Ising model on the three-layer fcc(111) film, with J₁, J₁′ and J₁″

The infinite three-layer fcc(111) film consists of the integer points (x, y, z) with x − y ≡ z mod 3 and z = 0, 2 (type A) or 1 (type B), with metric R² = x² + xy + y² + 2z². Each site has a spin σ = ±1, and H = Σ J σᵢσⱼ, counting each pair once, with couplings labelled by symmetry class.

class | R² | example | pairs per site
1 | 3 | (0,0,0) to (1,1,0), A–A | 2
1′ | 3 | (0,0,0) to (1,0,1), A–B | 2
1″ | 3 | (1,0,1) to (0,2,1), B–B | 1

Bound the ground-state energy per site, E₀, for (J₁, J₁′, J₁″) = (2, −2, 1), (4, 1, 2), (−3, −2, 3) and (3, −2, −2).

With spatial averages C = ⟨σᵢσⱼ⟩, the energy per site is E = 2J₁C₁ + 2J₁′C₁′ + J₁″C₁″. An inequality that holds in every state of a small cluster can be averaged over all the cluster's symmetry images. That makes it a linear constraint on these moments in any configuration, periodic or not. Below, a, b, c, … are the values on a cluster's sites, in order, and brackets give the classes of their pairs. Each step adds a constraint that the last optimum violates, and minimizes E again. The steps were picked from a wider search, with the final certificate known.

For (2, −2, 1), E = 4C₁ − 4C₁′ + C₁″. Term by term, E ≥ −9 at the moments (C₁, C₁′, C₁″) = (−1, 1, −1).
On the equilateral triangle a (0,0,0), b (1,1,0), c (1,0,1) [ab in class 1; ac, bc in 1′], ⟨(a+b−c)²⟩ = 3 + 2C₁ − 4C₁′ ≥ 1, as the sum is odd, so L₁ = 1 + C₁ − 2C₁′ ≥ 0. It was −2 at the last optimum; now linear programming gives E ≥ −5 at (−1, 0, −1).
On the equilateral triangle a (2,−1,0), b (0,0,0), c (1,1,0) [all pairs in class 1], (a+b+c)² ≥ 1 gives L₂ = 1 + 3C₁ ≥ 0. It was −2; now E ≥ −11/3 at (−1/3, 1/3, −1).
On (1,0,1), (2,1,1), (0,2,1) [all pairs in class 1″], (a+b+c)² ≥ 1 gives L₃ = 1 + 3C₁″ ≥ 0. It was −2; now E ≥ −3 at (−1/3, 1/3, −1/3).
The certificate is E + 3 = 2L₁ + (2/3)L₂ + (1/3)L₃, in which no term is negative. From above, a search of periodic cells suggests σ = −1 only where x + y + z ≡ 0 mod 2 (6-site cell). Per cell 8 of 12, 4 of 12 and 4 of 6 pairs are antiparallel, which matches the optimum, so E₀ = −3.
Relative to the ordering energy (a uniformly random configuration’s energy minus this one’s), 3, the gap went 200%, 67%, 22%, 0, and dropping one constraint reopens it to 89% (L₁), 44% (L₂) or 22% (L₃). For general couplings the multipliers are −J₁′ on L₁, (2J₁ + J₁′)/3 on L₂ and J₁″/3 on L₃. Varying J₁′ alone, the proof holds for −4 ≤ J₁′ ≤ 0. Above 0 the structure is beaten by σ = −1 only where x + y ≡ 0 mod 2 (6-site cell), with moments (−1/3, −1/3, −1/3).

For (4, 1, 2), E = 8C₁ + 2C₁′ + 2C₁″. With L₁ to L₃, E ≥ −16/3 at (−1/3, −1, −1/3).
On the sites of L₁, (a+b+c)² ≥ 1 gives L₄ = 1 + C₁ + 2C₁′ ≥ 0. It was −4/3; now E ≥ −4 at (−1/3, −1/3, −1/3).
The certificate is E + 4 = (7/3)L₂ + (2/3)L₃ + L₄. Take σ = −1 only where x + y ≡ 0 mod 2 (6-site cell). Per cell 8 of 12, 8 of 12 and 4 of 6 pairs are antiparallel, which matches the optimum, so E₀ = −4.
Relative to the ordering energy, 4, the gap went 33%, 0, and dropping one constraint reopens it to 117% (L₂), 33% (L₃) or 33% (L₄). The simpler choice of σ = −1 on type A and σ = +1 on type B has moments (1, −1, 1), so the certificate's nonzero terms are L₂ = 4 and L₃ = 4, and it lies (7/3)·4 + (2/3)·4 = 12 above the lower bound.

For (−3, −2, 3), E = −6C₁ − 4C₁′ + 3C₁″. With L₁ to L₄, E ≥ −11 at (1, 1, −1/3).
On (0,0,0), (0,−1,1), (1,0,1) [ab, ac in 1′; bc in 1″], (b+c−a)² ≥ 1 gives L₅ = 1 − 2C₁′ + C₁″ ≥ 0. It was −4/3; now E ≥ −25/3 at (1, 1/3, −1/3).
The certificate is E + 25/3 = (1/3)L₃ + 2L₅ + 6(1 − C₁). Take σ = −1 only where 3x + z ≡ 1 mod 9 (9-site cell). Per cell 0 of 18, 6 of 18 and 6 of 9 pairs are antiparallel, which matches the optimum, so E₀ = −25/3.
Relative to the ordering energy, 25/3, the gap went 32%, 0, and dropping one constraint reopens it to 8.0% (L₃) or 32% (L₅). As C₁′ = 1/3 + (1/6)L₃ − (1/2)L₅, any configuration within ε of E₀ has 1/3 − (1/4)ε ≤ C₁′ ≤ 1/3 + (1/2)ε.

For (3, −2, −2), E = 6C₁ − 4C₁′ − 2C₁″. With L₁ to L₅, E ≥ −16/3 at (−1/3, 1/3, 1).
The certificate is E + 16/3 = 2L₁ + (4/3)L₂ + 2(1 − C₁″). Take σ = +1 only where 3x + z ≡ 0, 8 mod 9 (9-site cell). Per cell 12 of 18, 6 of 18 and 0 of 9 pairs are antiparallel, which matches the optimum, so E₀ = −16/3.
Relative to the ordering energy, 16/3, dropping one constraint reopens the gap to 50% (L₁) or 50% (L₂). For general couplings the multipliers are −J₁′ on L₁, (2J₁ + J₁′)/3 on L₂ and −J₁″ on (1 − C₁″). Varying J₁′ alone, the proof holds for −6 ≤ J₁′ ≤ 0. Below −6 the structure is beaten by σ = +1 everywhere, with moments (1, 1, 1). Above 0 it is beaten by σ = −1 only where 3x + z ≡ 0, 2, 5, 6 mod 9 (9-site cell), with moments (−1/3, −1/3, 1).

The searches whose results were kept took 0.8 s.